Elementary eigenfunctions of an electron and the charges 11 and −7 at E = −2

An electron in ℝ³ has H = −½Δ − 11/r_A + 7/r_B in atomic units, with A and B fixed R apart. In ξ = (r_A+r_B)/R and η = (r_B−r_A)/R, some eigenfunctions are an exponential times a polynomial. At which distances does that happen for axial angular momentum 1 and energy −2? Which levels are these, and what bounds follow at other R?

Bounds are rounded outwards (lower ones down, upper ones up). Slacks come from the printed bounds.

Put p = R and ψ = (x+iy)f(ξ)g(η), with AB along z. Then 2r_Ar_B(H + 2) acts on fg as X + Y, where
X = −(ξ²−1)∂² − 4ξ∂ + p²(ξ²−1) − 4pξ and Y = −(1−η²)∂² + 4η∂ + p²(1−η²) − 18pη,
the last coefficients being R times the charges' sum 4 and difference 18. A solution needs Xf = αf and Yg = −αg. With s = ξ − 1, X acts as follows on the powers of s that multiply e^(−ps):
1 → 0.
So it keeps polynomials of degree 0. In w = −η − 1, −Y has the same form, and keeps those of degree 7:
1 → −14p − 14pw,
w → −4 + (−10p − 4)w − 12pw²,
w² → −12w + (−6p − 10)w² − 10pw³,
w³ → −24w² + (−2p − 18)w³ − 8pw⁴,
w⁴ → −40w³ + (2p − 28)w⁴ − 6pw⁵,
w⁵ → −60w⁴ + (6p − 40)w⁵ − 4pw⁶,
w⁶ → −84w⁵ + (10p − 54)w⁶ − 2pw⁷,
w⁷ → −112w⁶ + (14p − 70)w⁷.

The constant forces α = 0. The leading minors of minus the 8×8 tridiagonal matrix are
14p,
140p²,
840p³ − 616p²,
1680p⁴ − 19712p³ − 11088p²,
−3360p⁵ − 182336p⁴ − 332640p³ − 310464p²,
20160p⁶ + 354816p⁵ + 1798720p⁴ − 7451136p³ − 12418560p²,
−201600p⁷ − 1330560p⁶ + 62437760p⁵ + 283409280p⁴ − 173859840p³ − 670602240p²,
2822400p⁸ − 1046746624p⁶ + 23941741824p⁴ − 46942156800p².
The last vanishes, for p ≠ 0, exactly when 225p⁶ − 83446p⁴ + 1908621p² − 3742200 = 0. That has 3 positive roots. The zeros of f on ξ > 1 and of g on |η| < 1 then say which level it is, by Sturm's theorem, and it is named after its united-atom limit.

p ≈ 1.471, R₀ in [1.4711, 1.4712], α = 0: f ≈ e^(−pξ) has no node and g ≈ (η+8.37)(η+5.90)(η+4.16)(η+2.87)(η+1.92)(η+1.29)(η−0.73)e^(pη) has one node, so this is 3dπ.
p ≈ 4.709, R₀ in [4.7091, 4.7092], α = 0: f ≈ e^(−pξ) has no node and g ≈ (η+2.87)(η+2.13)(η+1.64)(η+1.30)(η+1.09)(η−0.68)(η−0.91)e^(pη) has 2 nodes, so this is 4fπ.
p ≈ 18.62, R₀ in [18.615, 18.616], α = 0: f ≈ e^(−pξ) has no node and g ≈ (η+1.33)(η+1.17)(η+1.08)(η+1.02)(η−0.82)(η−0.92)(η−0.98)e^(pη) has 3 nodes, so this is 5gπ.

By the virial theorem the product RE falls along a level as R grows. So (−2)R₀/R is a lower bound at every R < R₀, and an upper bound at every R > R₀. Here it is beside enclosures from long Laguerre and Legendre series with proved tails, the slack being its distance from their nearer end:
level | R | bound | enclosure | slack/(−E)
3dπ | 1.4 | E ≥ −2.102 | [−1.866, −1.865] | 13%
3dπ | 1.5 | E ≤ −1.961 | [−2.056, −2.055] | 4.6%
4fπ | 4.5 | E ≥ −2.093 | [−1.913, −1.912] | 9.4%
4fπ | 5 | E ≤ −1.883 | [−2.111, −2.110] | 11%
5gπ | 18 | E ≥ −2.069 | [−1.985, −1.984] | 4.2%
5gπ | 20 | E ≤ −1.861 | [−2.033, −2.032] | 8.4%